Exactly solvable pieces for the SU(4) Heisenberg model on the bilayer triangular lattice, J = (1, 1)

SU(4) spins, each with four colours, sit on the infinite bilayer triangular lattice. Its 2D cell has two sites (A1, A2), and A1(1,0) is A1 shifted by (1,0) cells. Each cell's seven bonds form two symmetry classes:
class 1, J₁ = 1: A1–A1(1,0), A1–A1(0,1), A1–A1(1,−1), A2–A2(1,0), A2–A2(0,1), A2–A2(1,−1) (in a layer, making separate nets)
class 2, J₂ = 1: A1–A2 (rungs, making dimers)
H = Σ J Pᵢⱼ counts each bond once, and Pᵢⱼ swaps two sites' colours. Bound the ground-state energy per site, e.

Decimal bounds are rounded outwards (lower ones down, upper ones up). Gaps and percentages come from the printed numbers.

Let pₖ be the mean of ⟨P⟩ over class k. The classes have 3 and 1/2 bonds per site, so e = 3p₁ + (1/2)p₂. An operator inequality on a small piece, averaged over its symmetry copies, constrains p₁ and p₂ in any state. Minimizing e under such constraints gives a lower bound. A piece's sites are numbered as listed. The sum C of all swaps within a set equals Σ (column − row) over the boxes of its Young diagram, which has at most four rows, and subsets' diagrams combine by the Littlewood–Richardson rule. Diagrams are given by row lengths, in the order of the C terms.

Single bonds allow −1 ≤ p₁, p₂ ≤ 1, so e ≥ −7/2, with the optimum p = (−1, −1).

Stars.
(a) On the seven-arm star {A1, A2, A1(1,0), A1(−1,0), A1(0,1), A1(0,−1), A1(1,−1), A1(−1,1)}, P₁₂+P₁₃+P₁₄+P₁₅+P₁₆+P₁₇+P₁₈ = C(1…8) − C(2…8) has minimum −3, at [3,2,2,1] [3,2,2] (C = −4, −1), [3,3,1,1] [3,3,1] (C = −2, 1), [4,2,1,1] [4,2,1] (C = 0, 3) and others, and next −2. Its bonds 1–3, 1–4, 1–5, 1–6, 1–7, 1–8 (class 1) and 1–2 (class 2) give 6p₁ + p₂ ≥ −3, which the last optimum's −7 violates.
By (a), e = (1/2)(6p₁ + p₂) ≥ −3/2, now at p = (−1/2, 0).

Simplices gain nothing, as p = (−1/2, 0) still satisfies the one inequality kept for these pieces: 3p₁ ≥ −3, from equal weights on the triangle {A1, A1(1,0), A1(0,1)}.

Complete multipartite pieces gain nothing, as p = (−1/2, 0) still satisfies both inequalities kept for these pieces: 4p₁ ≥ −4, from equal weights on the square {A1, A1(1,0), A1(0,1), A1(1,−1)} (opposite corners first); and 2p₁ + 2p₂ ≥ −4, from equal weights on the square {A1, A2(1,0), A2, A1(1,0)} (opposite corners first).

Pieces with weighted inner bonds gain nothing, as p = (−1/2, 0) still satisfies all 9 inequalities kept for these pieces, which aren't listed here.

Trial states give upper bounds.
A group of n sites, antisymmetrized in n colours, has P = −1 inside. Between groups of n and m sites with s colours in common, ⟨P⟩ = s/(nm).
Colour {A1} with 1, {A2, A2(1,0), A2(1,−1)} with 2,3,4, {A1(0,1), A1(0,2), A1(−1,2)} with 2,3,4 and {A2(0,1)} with 1, and repeat by (2,−2) and (1,1). Then p₁ = (6 × (−1) + 12 × 0 + 6 × 1/3)/24 = −1/6 and p₂ = (2 × 0 + 2 × 1/3)/4 = 1/6, so e ≤ −5/12 < −0.4166.
Colour {A1, A1(−1,0), A1(0,−1), A1(−1,1)} with 1,2,3,4 and {A2, A2(−1,0), A2(0,−1), A2(1,−1)} with 1,2,3,4, and repeat by (2,−2) and (1,1). Then p₁ = (10 × (−1) + 14 × 1/4)/24 = −13/48 and p₂ = 1/4, so e ≤ −11/16 = −0.6875.
Random colours have e = 7/8, and the second state gains 25/16 on that.

Each row keeps the pieces above it, except in the last column. Gaps run from the exact fractions above to the −11/16 of the second state, relative to that gain.
pieces added | inequalities kept for these pieces (the strongest for each left side) | e ≥ | gap | e ≥ from these and single bonds
single bonds | 4 | −3.5000 | 180% | −3.5000
stars | 5 | −1.5000 | 52% | −1.5000
simplices | 1 | −1.5000 | 52% | −3.5000
complete multipartite pieces | 2 | −1.5000 | 52% | −3.5000
pieces with weighted inner bonds | 9 | −1.5000 | 52% | −3.5000
Of the inequalities kept in all rows together, 13 aren't printed above, as no bound in the table needs them.

So −1.5000 ≤ e ≤ −0.6875. With e ≤ −11/16, single bonds and the lettered inequalities force −0.667 ≤ p₁ ≤ −0.062. Separable pairs have p₁ ≥ 0, so there are entangled bonds in class 1.

Varying J₂ alone also uses:
  6p₁ ≥ −3, from equal weights on the six-arm star {A1, A1(1,0), A1(−1,0), A1(0,1), A1(0,−1), A1(1,−1), A1(−1,1)}
The bound is then a broken line:
J₂ | optimal p | e ≥
0 to 1 | (−1/2, 0) | −3/2
1 to 2 | (−1/3, −1) | −1 − (1/2)J₂